4 fermions (3 up, 1 down) with linear attraction and Coulomb repulsion in 3D

In the 3D continuum (ħ = 1), 4 fermions (3 up, 1 down) have H = Σ pᵢ²/2 + Σ (2/rᵢⱼ + rᵢⱼ), with 6 pairs. Bound the lowest energy E at zero total momentum.

Final and intermediate bounds are rounded outwards (lower ones down, upper ones up), with their coefficients rounded in the safe direction. Gaps come from the printed numbers.

1. Hall and Post's identity. At zero total momentum Σ pᵢ² = Σ (pᵢ − pⱼ)²/4, so H is 1/2 of a sum over pairs of h = −∇² + 4/r + 2r. Total spin at least 1 makes at least 3·4·2/8 + 1 = 4 of the 6 pairs triplets on average, and those are odd in r. Odd levels lie higher, so that least number is the worst case.

2. A Coulomb envelope. Positive powers of r are convex in 1/r, so they lie above their tangents, and −∇² − g/r ≥ −g²/(2ℓ + 2)² at angular momentum ℓ.
Touching at r = 1.62, h ≥ −∇² + 6.48 − 1.2488/r ≥ 6.48 − 1.2488²/4 ≥ 6.0901 for even pairs.
Touching at r = 2, h ≥ −∇² + 8 − 4/r ≥ 8 − 4²/16 = 7 for odd pairs.
So E ≥ 6.0901 + 2·7 ≥ 20.090.

3. Local energies. If φu > 0 and Q = r(h − ε)(φu)/φ ≥ 0, then h ≥ ε at that angular momentum, by Barta's inequality. The polynomial u is the series solution of Q = 0, cut off and rounded down.
Even pairs are lowest at ℓ = 0.
ε = 6.2, φ = exp(−r): Q = −ru″ − (2 − 2r)u′ + (6 − 7.2r + 2r²)u.
Then u = 1 + 3r gives Q ≥ 16.8r − 19.6r² + 6r³ ≥ 0, as 19.6² ≤ 4·16.8·6.
ε = 6.5, φ = exp(−1.4r): Q = −ru″ − (2 − 2.8r)u′ + (6.8 − 8.46r + 2r²)u.
Then u = 1 + 3.4r + 4.03r² gives Q ≥ 23.20r² − 27.30r³ + 8.06r⁴ ≥ 0, as 27.30² ≤ 4·23.20·8.06.
ε = 6.62, φ = exp(−1.8r): Q = −ru″ − (2 − 3.6r)u′ + (7.6 − 9.86r + 2r²)u.
Then u = 1 + 3.8r + 5.4r² + 3.7r³ gives Q ≥ 0.3r + 0.052r² + 22.4r³ − 25.7r⁴ + 7.4r⁵ ≥ 0, as 25.7² ≤ 4·22.4·7.4.
Odd pairs are lowest at ℓ = 1.
ε = 7.1, φ = r·exp(−1.2r): Q = −ru″ − (4 − 2.4r)u′ + (8.8 − 8.54r + 2r²)u.
Then u = 1 + 2.2r gives Q ≥ 16.1r − 16.8r² + 4.4r³ ≥ 0, as 16.8² ≤ 4·16.1·4.4.
ε = 7.35, φ = r·exp(−2r): Q = −ru″ − (4 − 4r)u′ + (12 − 11.35r + 2r²)u.
Then u = 1 + 3r + 3.66r² + 2.28r³ gives Q ≥ 0.05r + 0.11r² + 19.17r³ − 18.56r⁴ + 4.56r⁵ ≥ 0, as 18.56² ≤ 4·19.17·4.56.
ε = 7.53, φ = r·exp(−3r): Q = −ru″ − (4 − 6r)u′ + (16 − 16.53r + 2r²)u.
Then u = 1 + 4r + 7.14r² + 7.54r³ + 5.22r⁴ + 2.46r⁵ + 0.776r⁶ gives Q ≥ 0.07r + 0.08r² + 0.1758r³ + 0.0438r⁴ + 0.0494r⁵ + 10.12r⁶ − 7.908r⁷ + 1.552r⁸ ≥ 0, as 7.908² ≤ 4·10.12·1.552.
The first polynomials give E ≥ 6.2 + 2·7.1 = 20.4, and the last E ≥ 6.62 + 2·7.53 = 21.68.

4. A trial state. Fill the unit oscillator's orbitals, labelled by Cartesian quanta: (0,0,0) (1,0,0) (0,1,0) for spin up; (0,0,0) for spin down. The pair distribution follows from the form factors ⟨a|e^(ik·r)|b⟩, quoted without e^(−x/2), where x = k²/2. Each mode contributes the Laguerre polynomial Lₙ(y) on the diagonal, and the squared modulus (m!/n!)y^(n−m)[Lₘ^(n−m)(y)]² between m < n quanta, with y half the square of that component of k. The squared form factors between different orbitals average to x/3 for (0,0,0)(1,0,0), (0,0,0)(0,1,0); x²/15 for (1,0,0)(0,1,0).
Averaged over directions, the square of the diagonal form factors' sum is 16 − 16x/3 + 8x²/15.
Exchange removes the sum of all squared moduli, 3 + 8x²/15 (spin up) and 1 (spin down).
Halving the rest, Σ⟨e^(ik·rᵢⱼ)⟩ = (6 − 8x/3)e^(−x). By Fourier transformation, xʲe^(−x) adds to ⟨rˢ⟩ the Gaussian's value times (−s/2)(1 − s/2)…(j − 1 − s/2).
In Σ⟨1/rᵢⱼ⟩ the powers of x count as 1, 1/2 times √(2/π), which gives (6 − 4/3)·√(2/π) ≤ 3.7235.
In Σ⟨rᵢⱼ⟩ the powers of x count as 1, −1/2 times 2√(2/π), which gives (6 + 4/3)·2√(2/π) ≤ 11.703.
No particle can lose a quantum, so the centre of mass is in its ground state, and the relative motion has the oscillator energy 2 + 9/2 = 13/2, half of it kinetic.

5. The upper bound. Stretching that state by t gives ⟨H⟩ ≤ 13/(4t²) + 7.447/t + 11.703t. At t = 1.07, E ≤ 22.321.

Result: 21.68 ≤ E ≤ 22.321. Relative to the trial state's kinetic energy, (13/4)/1.07² ≈ 2.84, the gaps are 78.6% (Coulomb envelope), 67.6% (first polynomial) and 22.6% (last polynomial). The pair's numerical solution, which guided each ε, would give 22.119 (uncertified).

Second case. 4 fermions (3 up, 1 down) have H = Σ pᵢ²/2 + Σ (4/rᵢⱼ + rᵢⱼ), with 6 pairs.

1. Hall and Post's identity. At zero total momentum Σ pᵢ² = Σ (pᵢ − pⱼ)²/4, so H is 1/2 of a sum over pairs of h = −∇² + 8/r + 2r. Total spin at least 1 makes at least 3·4·2/8 + 1 = 4 of the 6 pairs triplets on average, and those are odd in r.

2. A Coulomb envelope.
Touching at r = 2.11, h ≥ −∇² + 8.44 − 0.9042/r ≥ 8.44 − 0.9042²/4 ≥ 8.2356 for even pairs.
Touching at r = 2.38, h ≥ −∇² + 9.52 − 3.3288/r ≥ 9.52 − 3.3288²/16 ≥ 8.8274 for odd pairs.
So E ≥ 8.2356 + 2·8.8274 ≥ 25.890.

3. Local energies.
Even pairs are lowest at ℓ = 0.
ε = 8.3, φ = exp(−r): Q = −ru″ − (2 − 2r)u′ + (10 − 9.3r + 2r²)u.
Then u = 1 + 5r gives Q ≥ 50.7r − 44.5r² + 10r³ ≥ 0, as 44.5² ≤ 4·50.7·10.
ε = 8.6, φ = exp(−1.6r): Q = −ru″ − (2 − 3.2r)u′ + (11.2 − 11.16r + 2r²)u.
Then u = 1 + 5.6r + 11r² + 11r³ gives Q ≥ 3.48r + 1.10r² + 117r³ − 101r⁴ + 22r⁵ ≥ 0, as 101² ≤ 4·117·22.
ε = 8.73, φ = exp(−1.9r): Q = −ru″ − (2 − 3.8r)u′ + (11.8 − 12.34r + 2r²)u.
Then u = 1 + 5.9r + 13r² + 15r³ + 9.9r⁴ gives Q ≥ 1.7r + 1.39r² + 1.38r³ + 108r⁴ − 92.2r⁵ + 19.8r⁶ ≥ 0, as 92.2² ≤ 4·108·19.8.
Odd pairs are lowest at ℓ = 1.
ε = 8.9, φ = r·exp(−r): Q = −ru″ − (4 − 2r)u′ + (12 − 9.9r + 2r²)u.
Then u = 1 + 3r gives Q ≥ 32.1r − 27.7r² + 6r³ ≥ 0, as 27.7² ≤ 4·32.1·6.
ε = 9.17, φ = r·exp(−1.8r): Q = −ru″ − (4 − 3.6r)u′ + (15.2 − 12.41r + 2r²)u.
Then u = 1 + 3.8r + 5.903r² + 4.837r³ gives Q ≥ 0.0032r² + 60.105r³ − 48.222r⁴ + 9.674r⁵ ≥ 0, as 48.222² ≤ 4·60.105·9.674.
ε = 9.34, φ = r·exp(−2.6r): Q = −ru″ − (4 − 5.2r)u′ + (18.4 − 16.1r + 2r²)u.
Then u = 1 + 4.6r + 9.246r² + 10.79r³ + 8.114r⁴ + 4.071r⁵ + 1.327r⁶ gives Q ≥ 0.0048r² + 0.0074r³ + 0.0018r⁴ + 0.039r⁵ + 16.504r⁶ − 13.223r⁷ + 2.654r⁸ ≥ 0, as 13.223² ≤ 4·16.504·2.654.
The first polynomials give E ≥ 8.3 + 2·8.9 = 26.1, and the last E ≥ 8.73 + 2·9.34 = 27.41.

4. A trial state. As in the last case.

5. The upper bound. Stretching that state by t gives ⟨H⟩ ≤ 13/(4t²) + 14.894/t + 11.703t. At t = 1.3, E ≤ 28.594.

Result: 27.41 ≤ E ≤ 28.594. Relative to the trial state's kinetic energy, (13/4)/1.3² ≈ 1.92, the gaps are 141% (Coulomb envelope), 130% (first polynomial) and 61.7% (last polynomial). The pair's numerical solution would give 27.933 (uncertified).